Casimir bounds for a Heisenberg magnet on a triangle with a tail

Site i has spin sᵢ and spin vector Sᵢ (ħ = 1). Enclose the lowest eigenvalue E₀ of
  (a) H = 2S₁·S₂ + S₁·S₃ + 2S₂·S₃ + 2S₃·S₄, with spin 1 on sites 1, 2 and 4; 3/2 on site 3
  (b) H = S₁·S₂ + 2S₁·S₃ + 2S₂·S₃ + 2S₃·S₄, with all spins 1
  (c) H = S₁·S₂ + 2S₁·S₃ + 2S₂·S₃ + 3S₃·S₄, with all spins 1/2

(a) Giving each term its own lowest eigenvalue, E₀ ≥ −33/2. Larger blocks can do better, and the addition of angular momenta solves some of them.

If the spins of two groups of sites add up to p ≥ q, the scalar product of their spin vectors is at least −q(p + 1). Allowing stars (a site with some of its neighbours), write H as the sum of the left sides in
  (3/2)S₃·S₄ ≥ −(3/2)·1·(5/2) = −15/4
  (1/2)S₁·(S₂ + S₃) ≥ −(1/2)·1·(7/2) = −7/4
  (3/2)S₂·(S₁ + S₃) ≥ −(3/2)·1·(7/2) = −21/4
  (1/2)S₃·(S₁ + S₂ + S₄) ≥ −(1/2)·(3/2)·4 = −3
The shared terms add up: 3/2 + 1/2 = 2 for S₃·S₄, S₂·S₃; 1/2 + 3/2 = 2 for S₁·S₂; 1/2 + 1/2 = 1 for S₁·S₃. So E₀ ≥ −55/4 = −13.75.

Over all pairs of a group with total spin S, Σ Sᵢ·Sⱼ = [S(S+1) − Σ sᵢ(sᵢ+1)]/2. Allowing fully connected groups, write H as the sum of the left sides in
  2S₃·S₄ ≥ −2·1·(5/2) = −5
  S₂·(S₁ + S₃) ≥ −1·(7/2) = −7/2
  S₁·S₂ + S₁·S₃ + S₂·S₃ ≥ (3/4 − 2·2 − 15/4)/2 = −7/2
Here 1 + 1 = 2 for S₁·S₂, S₂·S₃. So E₀ ≥ −12.

For an upper bound, take the state with
  S₂ + S₄ (spin 2) and S₁ + S₃ (spin 5/2) coupled to spin 1/2 up, with scalar product −7 and ⟨S₁ᶻ⟩ = 7/15, ⟨S₂ᶻ⟩ = ⟨S₄ᶻ⟩ = −1/3, ⟨S₃ᶻ⟩ = 7/10
In a group of sites at its largest spin p, Sᵢ acts as sᵢ/p times the group's spin, and an inner bond gives sᵢsⱼ. The moments follow from a rule: if spins p and q are coupled to total spin S with Sᶻ = S, the first has the mean z component [S(S+1) + p(p+1) − q(q+1)]/(2S + 2). This gives ⟨H⟩ = 2·(−7/5) + 3/2 + 2·(−21/10) + 2·(−21/10) = −97/10 = −9.7.

Hence −12 ≤ E₀ ≤ −9.7, a gap of 24% of the trial energy's depth below the spectrum's mean (at 0). Numerically (uncertified) E₀ ≈ −10.5469, so the lower bound has 63% of the slack.

(b) Term by term, E₀ ≥ −14.

Allowing stars, write H as the sum of the left sides in
  S₁·S₂ ≥ −1·2 = −2
  2S₃·(S₁ + S₂ + S₄) ≥ −2·1·4 = −8
So E₀ ≥ −10.

Allowing fully connected groups, write H as the sum of the left sides in
  S₃·S₄ ≥ −2
  S₃·(S₁ + S₂ + S₄) ≥ −1·4 = −4
  S₁·S₂ + S₁·S₃ + S₂·S₃ ≥ (0 − 3·2)/2 = −3
Here 1 + 1 = 2 for S₃·S₄, S₁·S₃, S₂·S₃. So E₀ ≥ −9.

For an upper bound, take the state with
  S₁ + S₂ + S₄ (spin 3) and S₃ coupled to spin 2 up, with scalar product −4 and ⟨S₁ᶻ⟩ = ⟨S₂ᶻ⟩ = ⟨S₄ᶻ⟩ = 8/9, ⟨S₃ᶻ⟩ = −2/3
This gives ⟨H⟩ = 1 + 2·(−4/3) + 2·(−4/3) + 2·(−4/3) = −7.

Hence −9 ≤ E₀ ≤ −7, a gap of 29% of the trial energy's depth below the spectrum's mean (at 0). Numerically E₀ ≈ −7.0000, so the lower bound has all of the slack.

(c) Term by term, E₀ ≥ −6.

Allowing stars, write H as the sum of the left sides in
  S₁·S₂ ≥ −(1/2)·(3/2) = −3/4
  S₃·S₄ ≥ −3/4
  2S₃·(S₁ + S₂ + S₄) ≥ −2·(1/2)·(5/2) = −5/2
Here 1 + 2 = 3 for S₃·S₄. So E₀ ≥ −4.

Allowing fully connected groups, write H as the sum of the left sides in
  2S₃·S₄ ≥ −2·(1/2)·(3/2) = −3/2
  S₃·(S₁ + S₂ + S₄) ≥ −(1/2)·(5/2) = −5/4
  S₁·S₂ + S₁·S₃ + S₂·S₃ ≥ (3/4 − 3·(3/4))/2 = −3/4
Here 2 + 1 = 3 for S₃·S₄; 1 + 1 = 2 for S₁·S₃, S₂·S₃. So E₀ ≥ −7/2 = −3.5.

For an upper bound, take the state with
  the singlets S₁·S₂ = S₃·S₄ = −3/4
A bond between separate factors of the state gives ⟨Sᵢᶻ⟩⟨Sⱼᶻ⟩. This gives ⟨H⟩ = −3/4 + 3·(−3/4) = −3.

Hence −3.5 ≤ E₀ ≤ −3, a gap of 17% of the trial energy's depth below the spectrum's mean (at 0). Numerically E₀ ≈ −3.0000, so the lower bound has all of the slack.